Chiral 4-state clock chain, with J₁, J₂, J₃, D₁ and D₂

An infinite chain has angles φ that are multiples of 90°. The energy is the sum over i of w = J₁·cos(φᵢ − φᵢ₋₁) + J₂·cos(φᵢ − φᵢ₋₂) + J₃·cos(φᵢ − φᵢ₋₃) + D₁·cos(φᵢ − φᵢ₋₁ − 90°) + D₂·cos(φᵢ − φᵢ₋₂ − 90°). Bound the least energy per site, E₀, over all sequences, for (J₁, J₂, J₃, D₁, D₂) = (−1, −2, 1, 2, −2), (−6, 2, 1, 8, 4) and (5, 3, −7, 6, 2).

Only the turns φᵢ − φᵢ₋₁ matter. Write each as a digit, in units of 90°. A sequence is a walk v → v′ on 16 states, the last two symbols, and w(x) is the cost of appending x. For any function u, u(v′) − u(v) telescopes, so E₀ ≥ min [w + u(v′) − u(v)] over all steps. Any cycle's mean cost is an upper bound, and the best u reaches the minimum mean cycle.

For (−1, −2, 1, 2, −2), no step is cheaper than appending 3 to 12, so E₀ ≥ −1 − 2 − 2 = −5. Howard's policy iteration chooses one step p from each state, at first the cheapest. It keeps the best cycle, reroutes the states that miss it, and solves u(v) = w − (cycle mean) + u(v′) along p. The next round takes the steps of least w + u(v′). The table gives each round's p, after rerouting, and its u.

v | w(0) | w(1) | w(2) | w(3) | p₁ | u₁
00 | −2 | 0 | 2 | 0 | 1 | 2
01 | −3 | 3 | 3 | −3 | 3 | −1/2
02 | 0 | 4 | 0 | −4 | 3 | −3/2
03 | 1 | 1 | −1 | −1 | 2 | 1
10 | −3 | −1 | 3 | 1 | 1 | 1
11 | −4 | 4 | 4 | −4 | 3 | −3/2
12 | 1 | 5 | −1 | −5 | 3 | −5/2
13 | 2 | 0 | −2 | 0 | 2 | 0
20 | −4 | 0 | 4 | 0 | 0 | 1/2
21 | −3 | 5 | 3 | −5 | 3 | −5/2
22 | 2 | 4 | −2 | −4 | 3 | −3/2
23 | 1 | −1 | −1 | 1 | 1 | 0
30 | −3 | 1 | 3 | −1 | 0 | 3/2
31 | −2 | 4 | 2 | −4 | 3 | −3/2
32 | 1 | 3 | −1 | −3 | 3 | −1/2
33 | 0 | 0 | 0 | 0 | 1 | 1

Round 1: repeating (2313) gives E₀ ≤ −5/2. Take u = u₁. Then no excess Δ = w + u(v′) − u(v) + 5/2 is negative:

v | u | Δ(0) | Δ(1) | Δ(2) | Δ(3)
00 | 2 | 1/2 | 0 | 1 | 3/2
01 | −1/2 | 1 | 9/2 | 7/2 | 0
02 | −3/2 | 9/2 | 11/2 | 5/2 | 0
03 | 1 | 4 | 1 | 0 | 3/2
10 | 1 | 1/2 | 0 | 3 | 7/2
11 | −3/2 | 1 | 13/2 | 11/2 | 0
12 | −5/2 | 13/2 | 15/2 | 5/2 | 0
13 | 0 | 6 | 1 | 0 | 7/2
20 | 1/2 | 0 | 3/2 | 9/2 | 3
21 | −5/2 | 3 | 17/2 | 11/2 | 0
22 | −3/2 | 13/2 | 11/2 | 1/2 | 0
23 | 0 | 5 | 0 | 1 | 9/2
30 | 3/2 | 0 | 3/2 | 5/2 | 1
31 | −3/2 | 3 | 13/2 | 7/2 | 0
32 | −1/2 | 9/2 | 7/2 | 1/2 | 0
33 | 1 | 3 | 0 | 1 | 5/2

Δ vanishes along 23 → 31 → 13 → 32 → 23, which repeats (1323), so E₀ = (2J₂ + 2D₂ − J₁ − J₃ − D₁)/4 = −5/2. No other cycle ties. A cheapest fault, …(1323) 13223 (1323)…, pays 1/2 on 32 → 22. Now vary D₂ alone. As E₀ is concave, certificates at the crossings and limits (not shown) prove the whole table.

a ground state | E₀ | range
(01) | D₂ | D₂ ≤ −3
(1323) | (D₂ − 3)/2 | −3 ≤ D₂ ≤ −1
(0) | −2 | −1 ≤ D₂ ≤ 0
(03) | −2 − D₂ | D₂ ≥ 0

For (−6, 2, 1, 8, 4), no step is cheaper than appending 3 to 30, so E₀ ≥ −1 − 8 − 4 = −13.

v | w(0) | w(1) | w(2) | w(3) | p₁ | u₁
00 | −3 | 12 | 3 | −12 | 3 | −1/3
01 | −2 | 5 | 2 | −5 | 3 | 23/3
02 | −9 | 4 | 9 | −4 | 0 | 7/3
03 | −10 | 11 | 10 | −11 | 3 | 0
10 | −4 | 11 | 4 | −11 | 3 | 2/3
11 | −3 | 6 | 3 | −6 | 3 | 20/3
12 | −8 | 5 | 8 | −5 | 0 | 10/3
13 | −9 | 10 | 9 | −10 | 3 | 1
20 | −5 | 12 | 5 | −12 | 3 | −1/3
21 | −2 | 7 | 2 | −7 | 3 | 17/3
22 | −7 | 4 | 7 | −4 | 0 | 13/3
23 | −10 | 9 | 10 | −9 | 0 | 1/3
30 | −4 | 13 | 4 | −13 | 3 | −4/3
31 | −1 | 6 | 1 | −6 | 3 | 20/3
32 | −8 | 3 | 8 | −3 | 0 | 10/3
33 | −11 | 10 | 11 | −10 | 0 | −2/3

Round 1: repeating (303) gives E₀ ≤ −35/3. Take u = u₁. Then no excess Δ = w + u(v′) − u(v) + 35/3 is negative:

v | u | Δ(0) | Δ(1) | Δ(2) | Δ(3)
00 | −1/3 | 26/3 | 95/3 | 52/3 | 0
01 | 23/3 | 8/3 | 47/3 | 28/3 | 0
02 | 7/3 | 0 | 19 | 68/3 | 17/3
03 | 0 | 1/3 | 88/3 | 25 | 0
10 | 2/3 | 20/3 | 89/3 | 52/3 | 0
11 | 20/3 | 8/3 | 53/3 | 34/3 | 0
12 | 10/3 | 0 | 19 | 62/3 | 11/3
13 | 1 | 1/3 | 82/3 | 23 | 0
20 | −1/3 | 20/3 | 95/3 | 58/3 | 0
21 | 17/3 | 14/3 | 59/3 | 34/3 | 0
22 | 13/3 | 0 | 17 | 56/3 | 11/3
23 | 1/3 | 0 | 27 | 74/3 | 5/3
30 | −4/3 | 26/3 | 101/3 | 58/3 | 0
31 | 20/3 | 14/3 | 53/3 | 28/3 | 0
32 | 10/3 | 0 | 17 | 62/3 | 17/3
33 | −2/3 | 0 | 29 | 80/3 | 5/3

Δ vanishes along 33 → 30 → 03 → 33, which repeats (033), so E₀ = (J₁ − J₂ − 3J₃ − 2D₁ − 2D₂)/3 = −35/3. No other cycle ties. A cheapest fault, …(033) 03033 (033)…, pays 1/3 on 03 → 30. Now vary D₁ alone.

a ground state | E₀ | range
(1) | D₁ − 2 | D₁ ≤ −11/3
(03) | (−15 − D₁)/2 | −11/3 ≤ D₁ ≤ 7
(033) | (−19 − 2D₁)/3 | 7 ≤ D₁ ≤ 13
(3) | −2 − D₁ | D₁ ≥ 13

For (5, 3, −7, 6, 2), no step is cheaper than appending 3 to 23, so E₀ ≥ −3 − 7 − 6 = −16.

v | w(0) | w(1) | w(2) | w(3) | p₁ | u₁ | p₂ | u₂
00 | 1 | 8 | −1 | −8 | 3 | 15 | 3 | 15
01 | 7 | 10 | −7 | −10 | 3 | 28/3 | 3 | 28/3
02 | 9 | 4 | −9 | −4 | 3 | 25/3 | 3 | 25/3
03 | 3 | 2 | −3 | −2 | 2 | 32/3 | 2 | 32/3
10 | 8 | 15 | −8 | −15 | 3 | 8 | 3 | 8
11 | 14 | 3 | −14 | −3 | 2 | 41/3 | 2 | 41/3
12 | 2 | −3 | −2 | 3 | 3 | 46/3 | 3 | 46/3
13 | −4 | 9 | 4 | −9 | 3 | 7 | 3 | 7
20 | 15 | 8 | −15 | −8 | 2 | 17/3 | 2 | 17/3
21 | 7 | −4 | −7 | 4 | 2 | 62/3 | 2 | 62/3
22 | −5 | 4 | 5 | −4 | 0 | 13 | 3 | 25/3
23 | 3 | 16 | −3 | −16 | 3 | 0 | 3 | 0
30 | 8 | 1 | −8 | −1 | 2 | 38/3 | 2 | 38/3
31 | 0 | 3 | 0 | −3 | 3 | 49/3 | 3 | 49/3
32 | 2 | 11 | −2 | −11 | 3 | 4/3 | 3 | 4/3
33 | 10 | 9 | −10 | −9 | 2 | 11/3 | 2 | 11/3

Gaps are relative to the full range of the energy per site, from the minimum to the maximum mean cycle, 76/3.
Round 1: repeating (323) gives E₀ ≤ −37/3. The worst step, 22 → 23, gives E₀ ≥ −4 − 13 = −17, a gap of 18%.
Round 2: repeating (323) gives E₀ ≤ −37/3. Take u = u₂. Then no excess Δ = w + u(v′) − u(v) + 37/3 is negative:

v | u | Δ(0) | Δ(1) | Δ(2) | Δ(3)
00 | 15 | 40/3 | 44/3 | 14/3 | 0
01 | 28/3 | 18 | 80/3 | 34/3 | 0
02 | 25/3 | 56/3 | 86/3 | 10/3 | 0
03 | 32/3 | 52/3 | 20 | 0 | 10/3
10 | 8 | 82/3 | 86/3 | 14/3 | 0
11 | 41/3 | 62/3 | 46/3 | 0 | 8/3
12 | 46/3 | 14/3 | 44/3 | 10/3 | 0
13 | 7 | 14 | 92/3 | 32/3 | 0
20 | 17/3 | 110/3 | 24 | 0 | 28/3
21 | 62/3 | 20/3 | 4/3 | 0 | 8/3
22 | 25/3 | 14/3 | 86/3 | 52/3 | 0
23 | 0 | 28 | 134/3 | 32/3 | 0
30 | 38/3 | 68/3 | 10 | 0 | 28/3
31 | 49/3 | 4 | 38/3 | 34/3 | 0
32 | 4/3 | 56/3 | 128/3 | 52/3 | 0
33 | 11/3 | 94/3 | 34 | 0 | 10/3

Δ vanishes along 33 → 32 → 23 → 33, which repeats (233), so E₀ = (3J₃ + 2D₂ − J₁ − J₂ − 2D₁)/3 = −37/3. No other cycle ties. A cheapest fault, …(233) 3 (233)…, pays 10/3 on 33 → 33. Now vary D₂ alone.

a ground state | E₀ | range
(23) | D₂ − 9 | D₂ ≤ −14
(233) | (2D₂ − 41)/3 | −14 ≤ D₂ ≤ 6
(112) | (−17 − 2D₂)/3 | 6 ≤ D₂ ≤ 8
(12) | −3 − D₂ | D₂ ≥ 8